Both bounds from the moments of r₁₂: masses 4/3 and 1 with the repulsion 1/(2r)

In the 3D continuum, two particles around a fixed centre have, in scaled units,
H = 3p₁²/8 + p₂²/2 − 1/r₁ − 1/r₂ + V, with V = 1/(2r₁₂).
Bound the lowest energy E.

Final and intermediate bounds are rounded outwards (lower ones down, upper ones up), with their terms rounded in the safe direction and Δ down. Gaps come from the printed bounds.

1. The bare state. Without V the ground state is φ = exp(−4r₁/3 − r₂), at −7/6, and the next level is 3/8 higher. That alone gives E ≥ −1.1667. Convolving the two clouds gives u = r₁₂ the density −(18432u/343 − 1024u²/49)e^(−2u) + (18432u/343 + 768u²/49)e^(−8u/3), so
⟨1/u⟩ = 244/343, ⟨u⟩ = 5295/2744, ⟨u²⟩ = 75/16, ⟨u³⟩ ≈ 13.6750, ⟨u⁴⟩ = 23805/512, ⟨u⁵⟩ ≈ 180.395.

2. Lower bounds. For any f(u), write ⟨f⟩φ as fφ plus a part orthogonal to φ. A state's overlap with the first is limited by its ⟨V⟩, and with the second by its excitation energy, through Cauchy–Schwarz. So E ≥ −7/6 + Δ whenever 0 < Δ < 3/8 and ⟨f⟩²/Δ ≥ ⟨f²/V⟩ + Var f/(3/8 − Δ).
f = 1 is Bazley's choice: ⟨1/V⟩ ≤ 3.8594 allows Δ = 0.2591, so E ≥ −0.9076.
f = 1 − 0.1u: f² = 1 − 0.2u + 0.01u², ⟨f⟩ ≥ 0.80703, ⟨f²/V⟩ ≤ 2.2579 and Var f ≤ 0.009639. As 0.80703²/0.2764 ≥ 2.2579 + 0.009639/(3/8 − 0.2764), E ≥ −0.8903.
f = 1 − 0.15u + 0.01u²: f² = 1 − 0.3u + 0.0425u² − 0.003u³ + 0.0001u⁴, ⟨f⟩ ≥ 0.75742, ⟨f²/V⟩ ≤ 1.9664 and Var f ≤ 0.01026. As 0.75742²/0.2769 ≥ 1.9664 + 0.01026/(3/8 − 0.2769), E ≥ −0.8898.

3. Upper bounds. The trial state g(u)φ lies ⟨(7/8)g′² + Vg²⟩/⟨g²⟩ above −7/6.
g = 1: E ≤ −7/6 + 0.35569 ≤ −0.8109.
g = 1 + 0.3u: g² = 1 + 0.6u + 0.09u² and g′² = 0.09, so E ≤ −7/6 + (0.07875 + 0.74253)/2.5796 ≤ −0.8482.
g = 1 + 0.2u + 0.03u²: g² = 1 + 0.4u + 0.1u² + 0.012u³ + 0.0009u⁴ and g′² = 0.04 + 0.024u + 0.0036u², so E ≤ −7/6 + (0.09029 + 0.68645)/2.4465 ≤ −0.8491.

Result: −0.8898 ≤ E ≤ −0.8491. Relative to the trial energy's rise above step 1, 0.3176, the gaps are 18.4% (constant f), 13.0% (linear f) and 12.8% (quadratic f). A large basis gives −0.8575 (uncertified), 0.0323 above the lower bound and 0.0084 below the upper.